Ising model on the square bilayer, with J₁, J₁′, J₂, W and h

The infinite square bilayer consists of the integer points (x, y, z) with z = 0 or 1, with metric R² = x² + y² + z². Each site has a spin σ = ±1, and H = Σ J σᵢσⱼ + Σ W σᵢσⱼσₖ − Σ h σᵢ, counting each pair once, with couplings labelled by symmetry class. W acts on every image of the right triangle (0,0,0), (1,0,0), (0,0,1) (4 per site).

class | R² | example | pairs per site
1 | 1 | (0,0,0) to (1,0,0), Δz = 0 | 2
1′ | 1 | (0,0,0) to (0,0,1), Δz = ±1 | 1/2
2 | 2 | (0,0,0) to (1,0,1), Δz = ±1 | 2

Bound the ground-state energy per site, E₀, for (J₁, J₁′, J₂, W, h) = (3, −1, −1, 1, 4), (4, 4, 2, 1, 26) and (−4, 2, 3, 1, 10).

With spatial averages M = ⟨σ⟩, C = ⟨σᵢσⱼ⟩ and T = ⟨σᵢσⱼσₖ⟩, the energy per site is E = 2J₁C₁ + (1/2)J₁′C₁′ + 2J₂C₂ + 4WT − hM. An inequality that holds in every state of a small cluster can be averaged over all the cluster's symmetry images. That makes it a linear constraint on these moments in any configuration, periodic or not. Below, a, b, c, … are the values on a cluster's sites, in order, and brackets give the classes of their pairs. Each step adds a constraint that the last optimum violates, and minimizes E again. The steps were picked from a wider search, with the final certificate known.

For (3, −1, −1, 1, 4), E = −4M + 6C₁ − (1/2)C₁′ − 2C₂ + 4T. Term by term, E ≥ −33/2 at the moments (M, C₁, C₁′, C₂, T) = (1, −1, 1, 1, −1).
On the pair a (0,0,0), b (1,0,0) [in class 1], L₁ = ⟨(1−a)(1−b)⟩ = 1 − 2M + C₁ ≥ 0. It was −2 at the last optimum; now linear programming gives E ≥ −25/2 at (0, −1, 1, 1, −1).
On the right triangle a (0,0,0), b (1,0,0), c (0,0,1) [ab in class 1; ac in 1′; bc in 2], ⟨(a+b−c)²⟩ = 3 + 2C₁ − 2C₁′ − 2C₂ ≥ 1, as the sum is odd, so L₂ = 1 + C₁ − C₁′ − C₂ ≥ 0. It was −2; now E ≥ −23/2 at (0, −1, −1, 1, −1).
On (0,0,0), (1,0,0), (0,0,1) [ab in 1; ac in 1′; bc in 2; abc in T], L₃ = ⟨(1−a)(1−b)(1+c)⟩ = 1 − M + C₁ − C₁′ − C₂ + T ≥ 0. It was −1; now E ≥ −19/2 at (0, −1, −1, 0, −1).
On the sites of L₂, (a+b+c)² ≥ 1 gives L₄ = 1 + C₁ + C₁′ + C₂ ≥ 0. It was −1; now E ≥ −15/2 at (1/3, −1/3, −1, 1/3, −1).
The certificate is E + 15/2 = 4L₃ + 2L₄ + (3/2)(1 + C₁′), in which no term is negative. From above, a search of periodic cells suggests σ = −1 only where x + y + z ≡ 0 mod 2 (4-site cell). Per cell 8 of 8, 2 of 2 and 0 of 8 pairs are antiparallel, and the moments are (0, −1, −1, 1, 0), so E₀ = −15/2.
Relative to the ordering energy (a uniformly random configuration’s energy minus this one’s), 15/2, the gap went 120%, 67%, 53%, 27%, 0, and dropping one constraint reopens it to 53% (L₃) or 27% (L₄). The simpler choice of σ = −1 everywhere has moments (−1, 1, 1, 1, −1), so the certificate's nonzero terms are L₄ = 4 and 1 + C₁′ = 2, and it lies 2·4 + (3/2)·2 = 11 above the lower bound.

For (4, 4, 2, 1, 26), E = −26M + 8C₁ + 2C₁′ + 4C₂ + 4T. With L₁ to L₄, E ≥ −28 at (1, 1, −1, −1, −1).
On (0,0,0), (1,0,1) [in class 2], L₅ = ⟨(1−a)(1−b)⟩ = 1 − 2M + C₂ ≥ 0. It was −2; now E ≥ −20 at (1, 1, −1, 1, −1).
On (0,0,0), (0,0,1) [in class 1′], L₆ = ⟨(1−a)(1−b)⟩ = 1 − 2M + C₁′ ≥ 0. It was −2; now E ≥ −52/3 at (1/3, −1/3, −1/3, −1/3, −1).
On the square a (0,0,0), b (1,0,0), c (0,0,1), d (1,0,1) [ab, cd in 1; ac, bd in 1′; ad, bc in 2], ⟨(a+b+c+d−1)²⟩ = 5 − 8M + 4C₁ + 4C₁′ + 4C₂ ≥ 1, so L₇ = 1 − 2M + C₁ + C₁′ + C₂ ≥ 0. It was −2/3; now E ≥ −15 at (1/2, 0, 0, 0, −1/2).
The certificate is E + 15 = (1/2)L₁ + 4L₃ + (9/2)L₅ + (5/2)L₆ + (7/2)L₇. Take σ = −1 only at (0,0,0), with periods (1,1,0), (1,−1,0) (4-site cell). Per cell 4 of 8, 1 of 2 and 4 of 8 pairs are antiparallel, which matches the optimum, so E₀ = −15.
Relative to the ordering energy, 15, the gap went 87%, 33%, 16%, 0, and dropping one constraint reopens it to 2.2% (L₁), 13% (L₃), 60% (L₅), 33% (L₆) or 16% (L₇). For general couplings the multipliers are (4J₁ − J₁′ − 4J₂ − 28W + h)/4 on L₁, 4W on L₃, (4J₂ + 4W + h − 4J₁ − J₁′)/4 on L₅, (J₁′ + 4W + h − 4J₁ − 4J₂)/4 on L₆ and (4J₁ + J₁′ + 4J₂ + 12W − h)/4 on L₇. Varying h alone, the proof holds for 24 ≤ h ≤ 40. Above 40 the structure is beaten by σ = +1 everywhere, with moments (1, 1, 1, 1, 1).

For (−4, 2, 3, 1, 10), E = −10M − 8C₁ + C₁′ + 6C₂ + 4T. With L₁ to L₇, E ≥ −19 at (0, 1, −1, −1, −1).
On the sites of L₃, L₈ = ⟨(1−a)(1+b)(1−c)⟩ = 1 − M − C₁ + C₁′ − C₂ + T ≥ 0. It was −1; now E ≥ −18 at (0, 1, 0, −1, −1).
On the sites of L₂, (b+c−a)² ≥ 1 gives L₉ = 1 − C₁ − C₁′ + C₂ ≥ 0. It was −1; now E ≥ −15 at (0, 1, −1, −1, 0).
The certificate is E + 15 = 3L₅ + 4L₈ + 3L₉ + (1 − C₁) + 4(1 + C₂). Take σ = −1 only where z ≡ 1 mod 2 (2-site cell). Per cell 0 of 4, 1 of 1 and 4 of 4 pairs are antiparallel, which matches the optimum, so E₀ = −15.
Relative to the ordering energy, 15, the gap went 27%, 20%, 0, and dropping one constraint reopens it to 27% (L₈) or 20% (L₉). Dropping just L₅ costs nothing. As M = −(1/2)L₅ + (1/2)(1 + C₂), any configuration within ε of E₀ has −(1/6)ε ≤ M ≤ (1/8)ε.

The searches whose results were kept took 0.6 s.